Bounds on the charge dispersion of a superconducting island with Josephson energy −2 cos φ + 20 cos 2φ

A superconducting island has H = 4(n − g)² + V in units of its charging energy e²/2C, with V = −2 cos φ + 20 cos 2φ. The phase φ has period 2π, and n = −i d/dφ counts Cooper pairs, with no cut-off. The offset charge is g. V has local minima of −20.0 at φ ≈ ±1.55; a local maximum of 18.0 at φ = 0; a local maximum of 22.0 at φ = π. Bound the charge dispersion, Δ, which is the ground energy at g = ½ minus that at g = 0.

Bounds, including derived ones, are rounded outwards (lower ones down, upper ones up). The relative width of Δ's interval comes from the printed numbers.

Gauging g away makes ψ periodic at g = 0 and antiperiodic at g = ½. Let E₀ be the lowest periodic level, and E₊ and E₋ the lowest even and odd antiperiodic ones, so that Δ = min(E₊, E₋) − E₀. In z = cos φ, V = 40z² − 2z − 20. Each of these states has the sign of a known function G, so μₜ = ∫zᵗ Gψ dφ are moments of a positive measure (Handy and Bessis). Write (H − E)Gh = GR, with primes for d/dz. Then ∫GRψ = 0 for h = zᵗ is their recursion, and their Hankel minors are nonnegative.
For E₀, with G = 1 and μ₀ = 1:
  R = (4z² − 4)h″ + 4zh′ + (40z² − 2z − 20 − E)h
  40μₜ₊₂ − 2μₜ₊₁ + [4(t² − 5) − E]μₜ − 4t(t − 1)μₜ₋₂ = 0
  μ₂ = 0.5 + 0.025E + 0.05μ₁
  μ₃ = (20 + E + 322μ₁ + 20Eμ₁)/800
  μ₄ = (4020 + 241E + 10E² + 402μ₁ + 40Eμ₁)/16000
  μ₂ − μ₁² = 0.5 + 0.025E + 0.05μ₁ − μ₁² ≥ 0
For E₊, with G = cos(φ/2) and μ₀ = 1:
  R = (4z² − 4)h″ + (8z − 4)h′ + (40z² − 2z − 19 − E)h
  40μₜ₊₂ − 2μₜ₊₁ + [(4t² + 4t − 19) − E]μₜ − 4tμₜ₋₁ − 4t(t − 1)μₜ₋₂ = 0
  μ₂ = 0.475 + 0.025E + 0.05μ₁
  μ₃ = (99 + E + 222μ₁ + 20Eμ₁)/800
  μ₄ = (2349 + 141E + 10E² + 3322μ₁ + 40Eμ₁)/16000
  μ₂ − μ₁² = 0.475 + 0.025E + 0.05μ₁ − μ₁² ≥ 0
For E₋, with G = sin(φ/2) and μ₀ = 1:
  R = (4z² − 4)h″ + (8z + 4)h′ + (40z² − 2z − 19 − E)h
  40μₜ₊₂ − 2μₜ₊₁ + [(4t² + 4t − 19) − E]μₜ + 4tμₜ₋₁ − 4t(t − 1)μₜ₋₂ = 0
  μ₂ = 0.475 + 0.025E + 0.05μ₁
  μ₃ = (−61 + E + 222μ₁ + 20Eμ₁)/800
  μ₄ = (2189 + 141E + 10E² − 3078μ₁ + 40Eμ₁)/16000
  μ₂ − μ₁² = 0.475 + 0.025E + 0.05μ₁ − μ₁² ≥ 0

An h with R > 0 contradicts this, and so excludes E. For G = 1 and E = −8.652,
  h = z⁸ − 0.4z⁷ − 8z⁶ + 2.22z⁵ + 33.3z⁴ − 5.35z³ − 68.27z² + 4.4z + 48.126
  h′ = 8z⁷ − 2.8z⁶ − 48z⁵ + 11.1z⁴ + 133.2z³ − 16.05z² − 136.54z + 4.4
  h″ = 56z⁶ − 16.8z⁵ − 240z⁴ + 44.4z³ + 399.6z² − 32.1z − 136.54
  R = 40z¹⁰ − 18z⁹ − 74.548z⁸ + 30.9392z⁷ + 42.344z⁶ − 16.59256z⁵ − 6.7884z⁴ + 3.0518z³ + 0.24796z² − 0.1832z + 0.026152
R is positive for −1 < z < 1, with minimum 0.010 at z ≈ 0.168. As h > 0 too, the local energy E + R/h exceeds E, and E₀ > −8.652 (Barta).
For G = 1 and E = −8.644,
  h = −z⁸ + 0.4z⁷ + 8.4z⁶ − 2.33z⁵ − 35.3z⁴ + 5.67z³ + 72.46z² − 4.675z − 51.057
  h′ = −8z⁷ + 2.8z⁶ + 50.4z⁵ − 11.65z⁴ − 141.2z³ + 17.01z² + 144.92z − 4.675
  h″ = −56z⁶ + 16.8z⁵ + 252z⁴ − 46.6z³ − 423.6z² + 34.02z + 144.92
  R = −40z¹⁰ + 18z⁹ + 90.556z⁸ − 36.1424z⁷ − 69.1304z⁶ + 23.65948z⁵ + 20.7268z⁴ − 5.78852z³ − 2.02576z² + 0.4233z + 0.123292
R is positive for −1 < z < 1, with minimum 0.022 at z ≈ −0.721. Here h < 0, so the local energy E + R/h is below E, and E₀ < −8.644.
For G = cos(φ/2) and E = −8.536,
  h = z⁸ + 1.6z⁷ − 10z⁶ − 11.2z⁵ + 49z⁴ + 35.5z³ − 120.5z² − 42.41z + 108.335
  h′ = 8z⁷ + 11.2z⁶ − 60z⁵ − 56z⁴ + 196z³ + 106.5z² − 241z − 42.41
  h″ = 56z⁶ + 67.2z⁵ − 300z⁴ − 224z³ + 588z² + 213z − 241
  R = 40z¹⁰ + 62z⁹ − 125.664z⁸ − 118.3424z⁷ + 138.24z⁶ + 66.3968z⁵ − 59.736z⁴ − 10.872z³ + 9.132z² − 0.17176z + 0.02256
R is positive for −1 < z < 1, with minimum 0.022 at z ≈ 0.00958. Also h > 0, so E₊ > −8.536.
For G = cos(φ/2) and E = −8.528,
  h = −z⁸ − 2z⁷ + 11.3z⁶ + 12.8z⁵ − 55.5z⁴ − 40.2z³ + 136.43z² + 47.96z − 122.57
  h′ = −8z⁷ − 14z⁶ + 67.8z⁵ + 64z⁴ − 222z³ − 120.6z² + 272.86z + 47.96
  h″ = −56z⁶ − 84z⁵ + 339z⁴ + 256z³ − 666z² − 241.2z + 272.86
  R = −40z¹⁰ − 78z⁹ + 178.472z⁸ + 94.344z⁷ − 185.5336z⁶ − 30.2416z⁵ + 66.796z⁴ + 0.9144z³ − 6.69496z² − 0.05712z + 0.27304
R is positive for −1 < z < 1, with minimum 0.040 at z ≈ 0.286. Here h < 0, so the local energy E + R/h is below E, and E₊ < −8.528.
Together these prove 0.108 < E₊ − E₀ < 0.124. The table has the best bounds found as more moments are used, each with an exactly checked h. Diagonalization guides the search for E.

moments up to | E₀ | E₊ | E₋ | Δ | seconds
z⁴ | [−13.6, 0.3] | [−13.1, 1.4] | [−13.4, 3.7] | ≤ 15 | 0.1
z⁶ | [−9.4, −7.7] | [−9.4, −7.5] | [−9.5, −7.2] | ≤ 1.9 | 0.1
z⁸ | [−8.70, −8.59] | [−8.60, −8.46] | [−8.54, −8.36] | ≤ 0.24 | 0.2
z¹⁰ | [−8.6498, −8.6456] | [−8.5347, −8.5296] | [−8.4589, −8.4521] | [0.1109, 0.1202] | 0.2
z¹² | [−8.64780, −8.64768] | [−8.53206, −8.53192] | [−8.45540, −8.45522] | [0.11562, 0.11588] | 0.2

The last interval for Δ has a width of 0.0022 times its midpoint. At g = ½ the ground state is even about φ = 0 in this gauge, and the first excitation energy lies in [0.07652, 0.07684].

The same method gives Δ as the capacitance is scaled, with V and the unit of energy kept.

factor | Δ
0.5 | [0.7789, 0.7803]
1 | [0.11562, 0.11588]
2 | [0.0069617, 0.0069637]
3 | [0.0007987613, 0.0007987693]